Four strictly correlated electrons in a row of three model atoms

On a continuous line, the density ρ is a sum of normalized peaks, with weights 0.9 for exp(−1.5|x|), 2 for exp(−2|x − 4|) and 1.1 for exp(−|x − 6|). Pairs at distance d repel with w = 1/d. V is the least mean repulsion of any plan, a joint distribution of the four positions with density ρ.

Bounds on the repulsion are rounded outwards (lower ones down, upper ones up), but the terms of a sum to the nearest. Gaps come from the printed numbers.

Let N(x) be the mean number to the left of x. For falling, convex w, Seidl's plan is optimal (Colombo, De Pascale and Di Marino): draw t uniformly from (0, 1), and put the electrons where N(x) = t, t + 1, t + 2 and t + 3. It keeps the count in every interval as steady as whole numbers allow. Here the electrons' territories meet at x = 2.77, 4.01 and 5.07.

To bound its energy, cut t into K equal slices. Since w is convex, a pair's mean repulsion in a slice is at least w at its mean distance (Jensen), and at most the chord of w there, drawn across all distances that the positions' ranges allow (w at the least, if they are unbounded). For K = 5, with the chords from unrounded positions:
t | ranges of the positions | mean positions | repulsion ≥ | ≤
0 to 0.2 | −∞ to −0.54, 2.77 to 3.34, 4.01 to 4.12, 5.07 to 5.54 | −1.21, 3.10, 4.07, 5.30 | 0.232 + 0.189 + 0.154 + 1.031 + 0.455 + 0.813 ≥ 2.87 | 3.20
0.2 to 0.4 | −0.54 to −0.08, 3.34 to 3.60, 4.12 to 4.26, 5.54 to 5.94 | −0.29, 3.48, 4.19, 5.75 | 0.265 + 0.223 + 0.166 + 1.408 + 0.441 + 0.641 ≥ 3.14 | 3.31
0.4 to 0.6 | −0.08 to 0.27, 3.60 to 3.78, 4.26 to 4.44, 5.94 to 6.34 | 0.082, 3.696, 4.345, 6.131 | 0.277 + 0.235 + 0.165 + 1.541 + 0.411 + 0.560 ≥ 3.18 | 3.34
0.6 to 0.8 | 0.27 to 0.96, 3.78 to 3.91, 4.44 to 4.70, 6.34 to 7.02 | 0.557, 3.846, 4.560, 6.643 | 0.304 + 0.250 + 0.164 + 1.401 + 0.358 + 0.480 ≥ 2.95 | 3.11
0.8 to 1 | 0.96 to 2.77, 3.91 to 4.01, 4.70 to 5.07, 7.02 to ∞ | 1.90, 3.96, 4.87, 8.02 | 0.485 + 0.337 + 0.163 + 1.099 + 0.246 + 0.317 ≥ 2.64 | 3.26

Averaging over the slices, with the last upper bound standing for V in gap/V:
K | V ≥ | V ≤ | gap/V | time
1 | 2.83 | no bound | – | 0.01 s
2 | 2.89 | 4.57 | 56% | 0.01 s
5 | 2.956 | 3.244 | 9.6% | 0.03 s
20 | 2.9868 | 3.0100 | 0.78% | 0.1 s
100 | 2.98899 | 2.99078 | 0.060% | 0.5 s
500 | 2.989157 | 2.989348 | 0.0064% | 2 s

The dual certificate is the Kantorovich potential u, whose slope at x is the leftward force from the other electrons when one is at x. With u(−∞) = 0, uncertified and from unrounded positions:
x | ρ | N(x) | the others | u′ | u
−2 | 0.034 | 0.023 | 2.9, 4.0, 5.1 | 0.09 | 0.52
−1 | 0.15 | 0.101 | 3.1, 4.1, 5.3 | 0.12 | 0.62
0 | 0.68 | 0.452 | 3.7, 4.3, 6.0 | 0.16 | 0.76
1 | 0.16 | 0.806 | 3.9, 4.7, 7.1 | 0.22 | 0.94
2 | 0.080 | 0.906 | 4.0, 4.9, 7.8 | 0.41 | 1.24
3 | 0.31 | 1.058 | −1.4, 4.0, 5.2 | 1.07 | 1.91
4 | 2.1 | 1.973 | 2.6, 5.0, 9.0 | 0.49 | 3.74
5 | 0.47 | 2.967 | 2.6, 4.0, 8.8 | −1.10 | 2.23
6 | 0.59 | 3.432 | 0.0, 3.6, 4.3 | −0.55 | 1.45
7 | 0.21 | 3.795 | 0.9, 3.9, 4.7 | −0.32 | 1.02
8 | 0.075 | 3.925 | 2.2, 4.0, 4.9 | −0.20 | 0.77
9 | 0.027 | 3.973 | 2.6, 4.0, 5.0 | −0.13 | 0.61
10 | 0.010 | 3.990 | 2.7, 4.0, 5.0 | −0.09 | 0.51

Moving the peaks, with their shapes fixed (K = 200):
centres | V ≥ | V ≤
0, 2, 3 | 4.37784 | 4.37884
0, 3, 4.5 | 3.52130 | 3.52209
0, 6, 9 | 2.37458 | 2.37513
0, 8, 12 | 2.04356 | 2.04411